Bound states of a network with four attractive vertices and two leads

The wires are BD, CD, CF, EG, EH, FI of length 1; AB, AC, BE, HJ of length 2. Half-infinite leads start at A and G. A continuous ψ has the energy ∫ψ′² + Σαψ(vertex)², with α = −1 at C, E, F and G; α = 0 at A, B and I; α = 2 at D, H and J. Count the levels λ = −κ² below the continuum, and bound them.

Bounds on λ and κ are rounded outwards (lower ones down, upper ones up), and for the supersolution κ coth κℓ is rounded down and κ/sinh κℓ up. Percentages and factors come from the printed bounds, and are rounded up.

For given vertex values, named after the vertices, the least energy is approached with ψ linear on the wires and nearly constant on the leads:

A² + 2B² + 3C²/2 + 4D² + 3E²/2 + F² + 7H²/2 + I² + 5J²/2 − AB − AC − 2BD − BE − 2CD − 2CF − 2EG − 2EH − 2FI − HJ
= (I − F)² + (5/2)(J − H/5)² + (17/5)(H − 5E/17)² + (A − B/2 − C/2)² + 4(D − B/4 − C/4)² + (3/2)(B − C/3 − E/3)² + (5/6)(C − E/5 − 6F/5)² − (6/5)(F + E/6)² + (53/51)(E − 51G/53)² − (51/53)G².

With two negative squares, there are exactly two negative levels.

Cutting every wire at its midpoint lowers all levels, and forcing ψ = 0 at a vertex's neighbours raises the lowest. Either way, each attractive vertex is left at the centre of a star, whose κ solves one equation.

vertex | cut star | pinned star
C, E | κ[2 tanh(κ/2) + tanh(κ)] = 1, κ ≤ 0.745 | unbound: Σ1/ℓ = 5/2 ≥ 1
F | κ[2 tanh(κ/2)] = 1, κ ≤ 1.044 | unbound: Σ1/ℓ = 2 ≥ 1
G | κ[1 + tanh(κ/2)] = 1, κ ≤ 0.739 | unbound: Σ1/ℓ = 1 ≥ 1

So λ₁ ≥ −1.09. No pinned star binds, though the network does.

For given vertex values, the least energy plus κ²∫ψ² is a quadratic form. Its matrix Q has the diagonal α + κ×(leads) + Σκ coth κℓ and the off-diagonals −κ/sinh κℓ. At κ = 0.66, (κ coth κℓ, κ/sinh κℓ) is (1.141, 0.931) for ℓ = 1; (0.761, 0.380) for ℓ = 2. Rounded down and applied to (6, 4, 28, 7, 4, 51, 5, 2, 42, 1), Q gives

A: 2.182×6 − 0.380×(4 + 28) = 0.932
B: 2.663×4 − 0.380×(6 + 4) − 0.931×7 = 0.335
C: 2.043×28 − 0.380×6 − 0.931×(7 + 51) = 0.926
D: 4.282×7 − 0.931×(4 + 28) = 0.182
E: 2.043×4 − 0.380×4 − 0.931×(5 + 2) = 0.135
F: 1.282×51 − 0.931×(28 + 42) = 0.212
G: 0.801×5 − 0.931×4 = 0.281
H: 3.902×2 − 0.931×4 − 0.380×1 = 3.7
I: 1.141×42 − 0.931×51 = 0.441
J: 2.761×1 − 0.380×2 = 2.001

Such a positive vector with no negative row (a supersolution) makes Q positive semidefinite, so λ₁ ≥ −0.4356. In general Q has one negative pivot for each level below −κ². Take the pivots from A to J.

At κ = 0.649 they are 2.16, 2.58, 1.96, 3.47, 1.96, 0.768, 0.342, 2.87, 0.0018, 2.69, and at 0.648 the negative one is I's −0.0015, so −0.4213 ≤ λ₁ ≤ −0.4199.
At κ = 0.518 they are 1.85, 2.33, 1.74, 3.21, 1.76, 0.557, 0.084, −0.011, 6.45, 1.20, and at 0.517 the negative ones are H's −0.098 and J's −1.8, so −0.2684 ≤ λ₂ ≤ −0.2672.

Against those upper bounds, κ² of the deepest cut stars overstates the binding energies by at most a factor of 2.6 and a factor of 2.1, and the supersolution, with κ set just above the numerical ground state's, overstates the first by at most 3.8%.

With R the inverse of the zero-energy form's matrix, changing one α by −1/Rᵥᵥ makes that form singular, and a level passes through zero.

vertex | α | Rᵥᵥ | the count becomes
A | 0 | 7/6 | 3 for α < −6/7 ≈ −0.857
B | 0 | 2/3 | 3 for α < −3/2
C | −1 | 0 | 2 for every α
D | 2 | 7/24 | 3 for α < −10/7 ≈ −1.43
E | −1 | 0 | 2 for every α
F | −1 | −5/6 | 1 for α ≥ 1/5
G | −1 | −53/51 | 1 for α ≥ −2/53 ≈ −0.0377
H | 2 | 5/17 | 3 for α < −7/5
I | 0 | 1/6 | 3 for α < −6
J | 2 | 7/17 | 3 for α < −3/7 ≈ −0.429